Ground state of 4 logarithmic charges on the half-line x > 0 beside 1 fixed charge

4 classical unit charges move on the half-line x > 0, with the pair energy −ln|x − x′|. Each also has the energy U(x) = (1/2)x − 3 ln|x|, from a uniform field and a charge 3 fixed at 0. Find the lowest energy E₀, and how close small clusters come to it from below.

Bounds are rounded outwards (lower ones down, upper ones up). Gaps come from the printed bounds.

With the order fixed, every term is convex, so the energy lies above its tangent plane and a stationary point is that sector's minimum. Following Stieltjes, let y = Π(x − x_i). The force on x_i from the other mobile charges is y″/(2y′), and must equal U′ = 1/2 − 3/x. So xy″ + (−x + 6)y′ vanishes at all 4 zeros of y, and is a multiple of y. The leading power fixes the factor as −4.

The operator acts as x ↦ −x + 6, x² ↦ −2x² + 14x, x³ ↦ −3x³ + 24x², x⁴ ↦ −4x⁴ + 36x³. Matching powers from the top, each coefficient is the one before times −36, −12, −14/3, −3/2, so y is proportional to the Laguerre polynomial x⁴ − 36x³ + 432x² − 2016x + 3024, with zeros at 2.911, 6, 10.334, 16.755.

The energy needs only symmetric functions. The discriminant Π(x_i − x_j)² is 2¹⁶·3⁹·7, while |y(0)| = 2⁴·3³·7 and Σx = 36. So
E₀ = 18 − 20 ln 2 − 13.5 ln 3 − 3.5 ln 7,
which lies between −17.504896 and −17.504895.

Cluster bounds, for comparison. Averaging over all subsets of m charges, E is 12/(m(m − 1)) times the mean energy of a subset in the weaker field tU, with t = (m − 1)/3. The same equation gives a subset's minimum. The last column is the gap per pair, relative to the unit coupling.
m | t | polynomial | best positions | minimum | factor | lower bound | gap
2 | 1/3 | x² − 18x + 54 | 3.804, 14.196 | −3.33005 | 6 | −19.981 | 41%
3 | 2/3 | 2x³ − 54x² + 405x − 810 | 3.212, 7.973, 15.815 | −9.16171 | 2 | −18.324 | 14%